Is there a gap in a four-state chain with the moves 02 ↔ 22 and 12 ↔ 13?

Each site of an infinite chain has the states |0⟩, |1⟩, |2⟩, |3⟩, and H = Σhᵢ, where hᵢ acts on 2 consecutive sites as P₁ + 3P₂ + (1/2)P₃, with orthogonal projectors on
P₁: |02⟩ − 2|22⟩
P₂: 2|12⟩ − |13⟩
P₃: the span of |21⟩, |32⟩
Bound Δ, the infimum of the positive spectrum over all finite defects and domain walls between zero-energy states.

All bounds are rounded outwards (lower ones down, upper ones up). The percentage after “at least” comes from the printed bounds, and is rounded down.

The moves conserve the count N(1). Up to period 3, the repeating patterns on which no term acts are 0, 1, 3, 01, 03, 001, 003, 011, 031 and 033.

Upper bounds. H maps a finite defect in such patterns only to other shapes and positions of it, and any positive level among these is at least Δ. A search of hundreds of defects for low levels gave these examples:
- …333 02 000… and …333 22 000… form a closed class, which stays in place. On it 10H = [[2,−4], [−4,13]]. Here the lowest level is (15 − √185)/20 ≤ 0.06993.
- …333 002 000…, …333 022 000…, …333 222 000… and …333 202 000… form a closed class, which stays in place. On it 10H = [[2,−4,0,0], [−4,10,−4,0], [0,−4,21,−4], [0,0,−4,7]]. Here the lowest level is at most 0.02073, a root of 100x⁴ − 400x³ + 455x² − 154x + 3.
- …111 00002 000… belongs to a closed class of 24 shapes, which stays in place. Here the lowest level is at most 0.006104.
- …000 2 000… reaches more than 1000 shapes. Keeping 3, 10, 40, 200, 1000 of them, always adding the narrowest neighbour (widths up to 3, 5, 7, 9, 11), and minimizing ⟨H²⟩/⟨H⟩, which ignores zero modes, gives Δ ≤ 0.138, 0.0458, 0.0154, 0.00764, 0.00446.

On 3 sites, h₁+h₂ splits the strings on which it acts into connected classes:
002 022 202 222: [[1,−2,0,0], [−2,5,0,−2], [0,0,1,−2], [0,−2,−2,8]]/5, characteristic polynomial x(x − 1)(5x² − 10x + 1), eigenvalues 0, (5 − 2√5)/5, 1, (5 + 2√5)/5
012 013 (and 4 more with this spectrum): [[12,−6], [−6,3]]/5, eigenvalues 0, 3
020 220 (and 1 more with this spectrum): [[1,−2], [−2,4]]/5, eigenvalues 0, 1
021 221: [[7,−4], [−4,13]]/10, eigenvalues 1/2, 3/2
032 (and 6 more with this spectrum): 1/2
102 122 132: [[2,−4,0], [−4,32,−12], [0,−12,11]]/10, characteristic polynomial 50x³ − 225x² + 139x − 12, eigenvalues 0.103, 0.615, 3.78
121 131: [[29,−12], [−12,6]]/10, characteristic polynomial 10x² − 35x + 3, eigenvalues (35 − √1105)/20, (35 + √1105)/20
212 213: [[29,−12], [−12,11]]/10, eigenvalues 1/2, 7/2
302 322: [[2,−4], [−4,13]]/10, characteristic polynomial 10x² − 15x + 1, eigenvalues (15 − √185)/20, (15 + √185)/20
321: 1

Lower bounds. Let εₘ be the least nonzero level of m consecutive terms with open ends. Terms more than 1 apart commute, so their products are ≥ 0, and ‖h‖ ≤ 3. Squaring the block and adding its translates, as Knabe did, then gives Δ ≥ (mεₘ − 3)/(m − 1), which no length below makes positive. A semidefinite program also looks for a γ for which H² − γH splits into positive m-term pieces and positive distant products, so Δ ≥ γ.
m | largest matrix | εₘ ≥ | in the class of | unknowns in the program | γ | seconds
2 | 4 | 0.0699 | 302 | 4 | fails (≈ −0.79) | 0.02
3 | 8 | 0.0197 | 1002 | 39 | fails (≈ −0.11) | 0.05
4 | 16 | 0.0105 | 30002 | 261 | fails (≈ −0.045) | 0.2
5 | 32 | 0.00610 | 100002 | 1536 | fails (≈ −0.018) | 2

So Δ ≤ 0.00446, and none of these lower bounds is positive. The level ε₅ exceeds Δ by at least 36%.